Relaxation rate of a facilitated spin chain

In equilibrium the sites of an infinite chain independently hold 0 or 1, with probabilities 1/5 and 4/5. Site i is redrawn at rate 1 if at least one of the sets {i + 3}, {i − 1, i + 1} and {i − 1, i + 2} holds only 1's, and is frozen otherwise. Bound the generator's gap Δ.

All bounds are rounded outwards (lower ones down, upper ones up). The percentage width comes from the printed bounds, as does the percentage after “at least”, which is rounded down.

Minus the generator is H = Σhᵢ, where hᵢ = g(1 − average over site i), and the rate g depends on the context, which is written with a dot for that site. A site with 111 on its right is always mobile, so that string can spread to free any site, and only constants are invariant.

On 2 free sites (in parentheses) between fixed ones, the nonzero blocks of H are
0(00,01)001 (and 5 more with this spectrum): [[4,−4], [−1,1]]/5, eigenvalues 0, 1
0(00,01,10,11)010 (and 5 more with this spectrum): [[4,0,−4,0], [0,4,0,−4], [−1,0,5,−4], [0,−1,−1,2]]/5, characteristic polynomial x(x − 1)(5x² − 10x + 4), eigenvalues 0, (5 − √5)/5, 1, (5 + √5)/5
0(00,01,10,11)011 (and 4 more with this spectrum): [[8,−4,−4,0], [−1,5,0,−4], [−1,0,5,−4], [0,−1,−1,2]]/5, eigenvalues 0, 1 (×2), 2

On 3 free sites, the slowest blocks of H are
0(000,001,010,011,100,101,110,111)100 (and 1 more with this spectrum): [[4,0,0,0,−4,0,0,0], [0,4,0,0,0,−4,0,0], [0,0,8,−4,0,0,−4,0], [0,0,−1,5,0,0,0,−4], [−1,0,0,0,5,0,−4,0], [0,−1,0,0,0,5,0,−4], [0,0,−1,0,−1,0,6,−4], [0,0,0,−1,0,−1,−1,3]]/5, characteristic polynomial x(x − 1)²(5x² − 10x + 4)(25x³ − 100x² + 115x − 32), eigenvalues 0, 0.409, (5 − √5)/5, 1 (×2), (5 + √5)/5, …
1(000,001,010,011,100,101,110,111)001: [[4,−4,0,0,0,0,0,0], [−1,5,0,0,0,−4,0,0], [0,0,8,−4,0,0,−4,0], [0,0,−1,5,0,0,0,−4], [0,0,0,0,4,−4,0,0], [0,−1,0,0,−1,6,0,−4], [0,0,−1,0,0,0,5,−4], [0,0,0,−1,0,−1,−1,3]]/5, characteristic polynomial x(x − 1)²(625x⁵ − 3750x⁴ + 8375x³ − 8550x² + 3916x − 640), eigenvalues 0, 0.381, 0.623, 1 (×2), 1.21, …

Upper bounds. A test function Σₓe^(ikx)uₓ gives Δ ≤ f/S, its Dirichlet form over its variance, per site. Below, [w] is 1 where the string w occurs and 0 elsewhere. For u = [0] at k = 0, f sums probability × rate × |change|² over one direction of each move that contributes: (1→0)001 16/625 × 1/5 × 1; 0(1→0)011 64/3125 × 1/5 × 1; 0(1→0)101 64/3125 × 1/5 × 1; 0(1→0)111 256/3125 × 1/5 × 1; 1(1→0)01 64/625 × 1/5 × 1; 1(1→0)1 64/125 × 1/5 × 1. S is the Fourier sum of the covariances at all distances, and both come from unrounded values. The best few distinct bounds from each length of string, with k the best multiple of π/2 or π/3 for each u:
u | mean | covariance at distance 0, 1, … | k | S | f | Δ ≤
[0] | 1/5 | 4/25 | 0 | 4/25 | 2384/15625 | 596/625
[01] | 4/25 | 84/625, −16/625 | π | 116/625 | 592/3125 | 148/145
[11] | 16/25 | 144/625, 64/625 | 0 | 272/625 | 7104/15625 | 444/425
[101] | 16/125 | 0.112, −256/15625, 64/15625 | π | 2384/15625 | 12032/78125 | 752/745
[111] | 64/125 | 0.250, 0.147, 0.0655 | 0 | 2112/3125 | 59456/78125 | 929/825
[1111] | 256/625 | 0.242, 0.160, 0.0944, 0.0419 | 0 | 0.834 | 1.01 | 1.22
[11111] | 1024/3125 | 0.220, 0.155, 0.102, 0.0604, … | 0 | 0.909 | 1.19 | 1.31
[111111] | 0.262 | 0.193, 0.141, 0.0991, 0.0655, … | 0 | 0.9162 | 1.283 | 1.41
Optimizing u on 2, 3, 7, 9 sites (2, 4, 64, 256 parameters, 0.4 s) gives Δ ≤ 0.945, 0.944, 0.859, 0.853 at k = 0.

Lower bounds. Let εₘ be the least nonzero level of m consecutive terms with the worst fixed boundary. Terms more than 3 apart commute, so their products are ≥ 0, and ‖h‖ ≤ 1. Squaring the block and adding its translates, as Knabe did, then gives Δ ≥ (mεₘ − 3²)/(m − 3), which no length below makes positive. More flexibly, a semidefinite program makes Σᵢⱼhᵢhⱼ/(m − |i − j|) − γΣhᵢ/m + Y⊗1 − 1⊗Y ≥ 0 on the block, where Y acts on the excited states of m − 1 terms, within each class of strings that they connect. Over all translates Y cancels and only distant products are missing, so H² ≥ γH and Δ ≥ γ.
m | largest matrix | εₘ ≥ | that boundary | unknowns in Y | γ | seconds
4 | 16 | 0.2966 | 0…001 | 348 | 0.0767 | 0.2
5 | 32 | 0.2590 | 0…001 | 1744 | 0.408 | 1
6 | 64 | 0.2989 | 0…001 | 7248 | 0.408 | 56
7 | 128 | 0.2989 | 0…001 | – | not run | 0.1
8 | 256 | 0.2989 | 0…001 | – | not run | 0.5

What mattered at m = 5. Each version of that inequality is limited by a worst block state (uncertified), whose products at distance 0, 1, … add up to about the best γ, in units of its energy. With Y = 0 it has 18, 20, 15, 31, 16% of its energy on successive terms, whereas Y forces equal shares.
version | % of its energy in the leading contexts | products by distance | γ
Y = 0 | 0·001: 32, 1·100: 31, 1·010: 15, 0·111: 13, the rest: 9 | 1.000, −0.478, 0.036, −0.788, 0.011 | none
no products beyond distance 3 | 0·001: 58, 1·010: 30, 1·100: 5, 0·011: 3, the rest: 4 | 1.000, −0.367, 0.033, −0.453 | 0.212
full | 1·010: 41, 1·100: 25, 1·001: 15, 1·110: 10, the rest: 9 | 1.000, −0.608, 0.016, ≈0, ≈0 | 0.408

So 0.408 ≤ Δ ≤ 0.853, a width of 52% of the upper bound. The level ε₈ ≤ 0.2990, with ≈0, ≈0, ≈0, ≈0, 21, 44, 21, 14% of its energy on successive terms (averaged over its degenerate states), lies at least 26% below Δ: the ends put it inside the bulk gap.